Rotating before bounding: a cluster–Ising model on two triangles that share a side

Each site has a spin ½ with Pauli matrices X, Y, Z, and a string is a product of these. Enclose the lowest eigenvalue E₀ of
  (a) H = −3X₁Z₂Z₃ − Z₁X₂Z₃Z₄ − Z₁Z₂X₃Z₄ − 3Z₂Z₃X₄ − X₁X₂ − X₁X₃ − X₂X₃ − X₂X₄ − X₃X₄
  (b) H = −3X₁Z₂Z₃ − 3Z₁X₂Z₃Z₄ − 3Z₁Z₂X₃Z₄ − 3Z₂Z₃X₄ + Z₁Z₂ + Z₁Z₃ + Z₂Z₃ + Z₂Z₄ + Z₃Z₄
  (c) H = −X₁Z₂Z₃ − Z₁X₂Z₃Z₄ − Z₁Z₂X₃Z₄ − Z₂Z₃X₄ − Z₁Z₂ − Z₁Z₃ − Z₂Z₃ − Z₂Z₄ − Z₃Z₄

Bounds, including intermediate ones, are rounded outwards (lower ones down, upper ones up). Percentages come from the rounded numbers as printed.

(a) A sum Σ aP of mutually anticommuting strings squares to Σ a², so it is at least −√(Σ a²). Splitting the terms into such groups,
  −X₁X₃ − 3X₁Z₂Z₃ ≥ −√(1 + 9) = −√10
  −X₂X₃ − Z₁Z₂X₃Z₄ ≥ −√(1 + 1) = −√2
  −X₂X₄ − Z₁X₂Z₃Z₄ ≥ −√(1 + 1) = −√2
  −X₃X₄ − 3Z₂Z₃X₄ ≥ −√(1 + 9) = −√10
  −X₁X₂ ≥ −1
and E₀ ≥ −1 − 2√2 − 2√10 ≥ −10.1530.

A unitary U = exp(iθG/2) keeps the spectrum but changes this bound, so G and θ can be chosen to improve it. A string P that anticommutes with G becomes U†PU = cP + i·sPG, where c = cos θ and s = sin θ. G = Y₂Z₃ with c = 0.96, s = −0.28 sends
  −3X₁Z₂Z₃ → −2.88X₁Z₂Z₃ + 0.84X₁X₂, −Z₁X₂Z₃Z₄ → −0.96Z₁X₂Z₃Z₄ − 0.28Z₁Z₂Z₄, −3Z₂Z₃X₄ → −2.88Z₂Z₃X₄ + 0.84X₂X₄, −X₁X₂ → −0.96X₁X₂ − 0.28X₁Z₂Z₃, −X₁X₃ → −0.96X₁X₃ + 0.28X₁Y₂Y₃, −X₂X₄ → −0.96X₂X₄ − 0.28Z₂Z₃X₄, −X₃X₄ → −0.96X₃X₄ + 0.28Y₂Y₃X₄
and gives H′ = −3.16X₁Z₂Z₃ − 0.12X₁X₂ − 0.96Z₁X₂Z₃Z₄ − 0.28Z₁Z₂Z₄ − Z₁Z₂X₃Z₄ − 3.16Z₂Z₃X₄ − 0.12X₂X₄ − 0.96X₁X₃ + 0.28X₁Y₂Y₃ − X₂X₃ − 0.96X₃X₄ + 0.28Y₂Y₃X₄.

Grouping again,
  −0.12X₁X₂ + 0.28X₁Y₂Y₃ ≥ −0.305
  −0.96X₁X₃ − 3.16X₁Z₂Z₃ − 0.28Z₁Z₂Z₄ ≥ −3.315
  −X₂X₃ − Z₁Z₂X₃Z₄ ≥ −1.415
  −0.12X₂X₄ + 0.28Y₂Y₃X₄ − 0.96Z₁X₂Z₃Z₄ ≥ −1.008
  −0.96X₃X₄ − 3.16Z₂Z₃X₄ ≥ −3.303
so E₀ ≥ −9.346.

For an upper bound, use the original H and start from the state with X₁Z₂Z₃ = Z₂Z₃X₄ = Z₁Z₂X₃Z₄ = Z₁X₂Z₃Z₄ = 1. Apply U in turn for
  G = Y₂Z₃, c₁ = 24/25, s₁ = −7/25
  G = Z₁Y₂Z₄, c₂ = 4/5, s₂ = −3/5
  G = Z₂Y₃, c₃ = 24/25, s₃ = −7/25
Only products of the fixed strings have nonzero means in the starting state, so ⟨X₁Z₂Z₃⟩ = ⟨Z₂Z₃X₄⟩ = c₁c₃ + s₁s₂s₃ = 2733/3125, ⟨Z₁X₂Z₃Z₄⟩ = c₁c₂ = 96/125, ⟨Z₁Z₂X₃Z₄⟩ = c₂c₃ = 96/125, ⟨X₁X₂⟩ = ⟨X₂X₄⟩ = −s₁c₃ + c₁s₂s₃ = 1344/3125, ⟨X₁X₃⟩ = ⟨X₃X₄⟩ = s₁s₂c₃ − c₁s₃ = 1344/3125, ⟨X₂X₃⟩ = −s₂ = 3/5. This gives ⟨H⟩ = −3·(2733/3125) − 96/125 − 96/125 − 3·(2733/3125) − 1344/3125 − 1344/3125 − 3/5 − 1344/3125 − 1344/3125 ≤ −9.1036.

Hence −9.346 ≤ E₀ ≤ −9.1036, a gap of 2.7% of the trial energy's depth below the spectrum's mean (at 0). Numerically (uncertified) E₀ ≈ −9.1079, so the lower bound has 98% of the slack.

(b) Grouping the terms,
  Z₁Z₃ − 3X₁Z₂Z₃ ≥ −√(1 + 9) = −√10
  Z₂Z₃ − 3Z₁Z₂X₃Z₄ ≥ −√(1 + 9) = −√10
  −3Z₂Z₃X₄ + Z₃Z₄ ≥ −√(9 + 1) = −√10
  Z₂Z₄ − 3Z₁X₂Z₃Z₄ ≥ −√(1 + 9) = −√10
  Z₁Z₂ ≥ −1
and E₀ ≥ −1 − 4√10 ≥ −13.6492.

G = Y₁Z₂ with c = 0.96, s = −0.28 sends
  −3X₁Z₂Z₃ → −2.88X₁Z₂Z₃ − 0.84Z₁Z₃, −3Z₁Z₂X₃Z₄ → −2.88Z₁Z₂X₃Z₄ + 0.84X₁X₃Z₄, Z₁Z₂ → 0.96Z₁Z₂ − 0.28X₁, Z₁Z₃ → 0.96Z₁Z₃ − 0.28X₁Z₂Z₃
and gives H′ = −3.16X₁Z₂Z₃ + 0.12Z₁Z₃ − 3Z₁X₂Z₃Z₄ − 2.88Z₁Z₂X₃Z₄ + 0.84X₁X₃Z₄ − 3Z₂Z₃X₄ + 0.96Z₁Z₂ − 0.28X₁ + Z₂Z₃ + Z₂Z₄ + Z₃Z₄.

Grouping again,
  −0.28X₁ + 0.12Z₁Z₃ ≥ −0.305
  0.96Z₁Z₂ − 3.16X₁Z₂Z₃ + 0.84X₁X₃Z₄ ≥ −3.408
  Z₂Z₃ − 2.88Z₁Z₂X₃Z₄ ≥ −3.049
  −3Z₂Z₃X₄ + Z₃Z₄ ≥ −3.163
  Z₂Z₄ − 3Z₁X₂Z₃Z₄ ≥ −3.163
so E₀ ≥ −13.088.

For an upper bound, use the rotated H and take the state with X₁Z₂Z₃ = Z₂Z₃X₄ = Z₁Z₂X₃Z₄ = Z₁X₂Z₃Z₄ = 1. Only products of the fixed strings have nonzero means, so ⟨Z₁Z₃⟩ = ⟨X₁X₃Z₄⟩ = ⟨Z₁Z₂⟩ = ⟨X₁⟩ = ⟨Z₂Z₃⟩ = ⟨Z₂Z₄⟩ = ⟨Z₃Z₄⟩ = 0. This gives ⟨H′⟩ = −3.16 − 3 − 2.88 − 3 = −12.04.

Hence −13.088 ≤ E₀ ≤ −12.04, a gap of 8.7% of the trial energy's depth below the spectrum's mean (at 0). Numerically E₀ ≈ −12.3499, so the lower bound has 70% of the slack.

(c) Grouping the terms,
  −Z₁Z₃ − X₁Z₂Z₃ ≥ −√(1 + 1) = −√2
  −Z₂Z₃ − Z₁Z₂X₃Z₄ ≥ −√(1 + 1) = −√2
  −Z₂Z₃X₄ − Z₃Z₄ ≥ −√(1 + 1) = −√2
  −Z₂Z₄ − Z₁X₂Z₃Z₄ ≥ −√(1 + 1) = −√2
  −Z₁Z₂ ≥ −1
and E₀ ≥ −1 − 4√2 ≥ −6.6569.

G = Y₁Z₂ with c = 0.6, s = −0.8 sends
  −X₁Z₂Z₃ → −0.6X₁Z₂Z₃ − 0.8Z₁Z₃, −Z₁Z₂X₃Z₄ → −0.6Z₁Z₂X₃Z₄ + 0.8X₁X₃Z₄, −Z₁Z₂ → −0.6Z₁Z₂ + 0.8X₁, −Z₁Z₃ → −0.6Z₁Z₃ + 0.8X₁Z₂Z₃
and gives H′ = 0.2X₁Z₂Z₃ − 1.4Z₁Z₃ − Z₁X₂Z₃Z₄ − 0.6Z₁Z₂X₃Z₄ + 0.8X₁X₃Z₄ − Z₂Z₃X₄ − 0.6Z₁Z₂ + 0.8X₁ − Z₂Z₃ − Z₂Z₄ − Z₃Z₄.
G = Z₂Y₄ with c = 0.6, s = −0.8 sends
  −0.6Z₁Z₂X₃Z₄ → −0.36Z₁Z₂X₃Z₄ + 0.48Z₁X₃X₄, 0.8X₁X₃Z₄ → 0.48X₁X₃Z₄ − 0.64X₁Z₂X₃X₄, −Z₂Z₃X₄ → −0.6Z₂Z₃X₄ − 0.8Z₃Z₄, −Z₂Z₄ → −0.6Z₂Z₄ + 0.8X₄, −Z₃Z₄ → −0.6Z₃Z₄ + 0.8Z₂Z₃X₄
and gives H″ = 0.2X₁Z₂Z₃ − 1.4Z₁Z₃ − Z₁X₂Z₃Z₄ − 0.36Z₁Z₂X₃Z₄ + 0.48Z₁X₃X₄ + 0.48X₁X₃Z₄ − 0.64X₁Z₂X₃X₄ + 0.2Z₂Z₃X₄ − 1.4Z₃Z₄ − 0.6Z₁Z₂ + 0.8X₁ − Z₂Z₃ − 0.6Z₂Z₄ + 0.8X₄.

Grouping again,
  0.8X₁ − 1.4Z₁Z₃ + 0.48Z₁X₃X₄ ≥ −1.683
  −0.6Z₁Z₂ + 0.2X₁Z₂Z₃ ≥ −0.633
  −Z₂Z₃ − Z₁X₂Z₃Z₄ ≥ −1.415
  0.8X₄ + 0.48X₁X₃Z₄ − 0.36Z₁Z₂X₃Z₄ − 1.4Z₃Z₄ ≥ −1.721
  −0.64X₁Z₂X₃X₄ + 0.2Z₂Z₃X₄ − 0.6Z₂Z₄ ≥ −0.9
so E₀ ≥ −6.352.

For an upper bound, use the original H and start from the uniform mixture with Z₁Z₂ = Z₂Z₄ = Z₃Z₄ = 1. Apply U in turn for
  G = Z₂Y₄, c₁ = 15/17, s₁ = −8/17
  G = Y₁Z₃, c₂ = 15/17, s₂ = −8/17
  G = Z₁Z₂Y₃, c₃ = 24/25, s₃ = −7/25
  G = Z₁Y₂Z₃, c₄ = 24/25, s₄ = −7/25
Then ⟨X₁Z₂Z₃⟩ = −s₂ = 8/17, ⟨Z₁X₂Z₃Z₄⟩ = −c₁s₄ = 21/85, ⟨Z₁Z₂X₃Z₄⟩ = −c₁s₃ = 21/85, ⟨Z₂Z₃X₄⟩ = −s₁c₃c₄ = 4608/10625, ⟨Z₁Z₂⟩ = c₂c₄ = 72/85, ⟨Z₁Z₃⟩ = c₂c₃ = 72/85, ⟨Z₂Z₃⟩ = c₃c₄ = 576/625, ⟨Z₂Z₄⟩ = c₁c₄ = 72/85, ⟨Z₃Z₄⟩ = c₁c₃ = 72/85. This gives ⟨H⟩ = −8/17 − 21/85 − 21/85 − 4608/10625 − 72/85 − 72/85 − 576/625 − 72/85 − 72/85 = −2426/425 ≤ −5.7082.

Hence −6.352 ≤ E₀ ≤ −5.7082, a gap of 11% of the trial energy's depth below the spectrum's mean (at 0). Numerically E₀ ≈ −5.9547, so the lower bound has 62% of the slack.